Spin- and valley-polarized electrons in graphene's n = 2 Landau level at ν = 1/3 with Rytova–Keldysh repulsion: bounds in the thermodynamic limit

Spin- and valley-polarized electrons are restricted to graphene's n = 2 Landau level of the infinite plane, at filling ν = 1/3. In units of the magnetic length ℓ and e²/ℓ, the potential's Fourier transform is 2πf(q)/q with f = 1/(1 + 2 q), the level's form factor is F(q) exp(−q²/4) with F = 1 − (3/4) q² + (1/16) q⁴, and a uniform background cancels the q = 0 term. Bound e, the least energy per particle of a translation-invariant state.

Bounds are rounded outwards (lower ones down, upper ones up). Gaps come from the printed numbers.

A full level has the exchange energy −X, with X = ½∫ f F² exp(−q²/2) dq ≈ 0.19644 (rounded up), and uniform Hartree–Fock has e₀ = −νX ≈ −0.0655. Fourier components b_G of the local filling add Σ b_G² U(G)/(2ν), where U is the direct minus the exchange potential. These periodic states (the crystals are triangular), averaged over translations, bound e from above. Each shows its first shells with |b_G| > 0.002, with U at the unrounded G, and r collects the other shells and the rounding.
Stripes of wave number 1.1, G ≈ 1.10, 2.20, 4.40: e₀ + (3/2)·[2·0.276²·(−0.350) + 2·0.138²·(−0.299) + 2·0.069²·(−0.217) + r] ≤ −0.168, with r ≈ −0.002.
Electron crystal, G ≈ 1.56, 2.69, 3.11: e₀ + (3/2)·[6·0.182²·(−0.324) + 6·0.055²·(−0.291) + 6·0.029²·(−0.278) + r] ≤ −0.172, with r ≈ −8×10⁻⁵.
Two-electron bubbles, G ≈ 1.10, 1.90, 2.20: e₀ + (3/2)·[6·0.172²·(−0.350) + 6·0.013²·(−0.305) + 6·0.021²·(−0.299) + r] ≤ −0.1770, with r ≈ −0.01111.
Three-electron bubbles, G ≈ 0.90, 1.56, 1.80: e₀ + (3/2)·[6·0.170²·(−0.315) + 6·0.006²·(−0.324) + 6·0.027²·(−0.309) + r] ≤ −0.166, with r ≈ −0.0116.

The pair projector on relative angular momentum m has the Fourier transform 4π L_m(q²) exp(−q²/2), with Laguerre's L_m. A positive-definite interaction costs at least its Hartree energy less its self-energy, which for that projector is ν − (−1)^m per particle. Pairs with even m don't occur, so their energies can be changed freely, and the others can be lowered. So add any pair energies w_m with w_m ≤ 0 for odd m and P(q) = f F² + 2q Σ w_m L_m(q²) ≥ 0 for q ≥ 0. Then e ≥ −X − (2/3) Σ_even w_m + (4/3) Σ_odd w_m.
With w₀, …, w₆ = −0.0123, 0, −0.0076, −0.0073, −0.0036, −0.0007, 0.0001, Σ w_m L_m(x) = −0.0314 + 0.0544 x − 0.0566 x²/2! + 0.0267 x³/3! − 0.0056 x⁴/4! + 0.0001 x⁵/5! + 0.0001 x⁶/6!, at x = q². An exact root count shows P ≥ 0, with local minima of 0.00018 at q ≈ 1.27 and 0.0061 at q ≈ 2.57. So e ≥ −0.19644 + (−2/3)·(−0.0234) + (4/3)·(−0.008) ≥ −0.1916.

The table gives the best such bound, with w_m to six places, as more m are used, so its rows are separate certificates that can beat the more coarsely rounded working above. It also describes the dual optimum (uncertified): the rings where P = 0, which carry all its structure factor, and its pairs per particle in each channel, which would be 2/3 without correlations.
m ≤ | e ≥ | gap | first rings, q | pairs, m = 1, 3, … | time
0 | −0.1965 | 17% | – | – | 50 ms
2 | −0.1965 | 17% | – | – | 0.1 s
4 | −0.1948 | 16% | 1.24, 2.85 | 0.54, 0 | 0.2 s
6 | −0.1912 | 13% | 1.28, 2.60, 3.95 | 0.39, 0, 0 | 0.4 s
8 | −0.1912 | 13% | 1.28, 2.60, 3.95 | 0.38, 0, 0, 3.54 | 0.4 s
12 | −0.1911 | 13% | 1.26, 2.56, 3.45 | 0.41, 0, 0, 3.09 | 0.4 s
20 | −0.1911 | 13% | 1.25, 2.54, 3.40 | 0.43, 0, 0, 2.83 | 0.7 s
32 | −0.1910 | 13% | 1.24, 2.52, 3.21 | 0.43, 0, 0, 2.73 | 1 s
So −0.1910 ≤ e ≤ −0.1770, with the lower bound from the row m ≤ 32, whose own certificate isn't printed. Gaps are shares of e₀ − (−0.1770) = 0.1115, and include the trial state's error.

Other fillings, with m ≤ 20:
ν | e ≥ | e ≤ | best state tried
1/6 | −0.1807 | −0.1714 | electron crystal
1/4 | −0.1880 | −0.1736 | electron crystal
2/5 | −0.1928 | −0.1785 | two-electron bubbles
1/2 | −0.1953 | −0.1794 | three-electron bubbles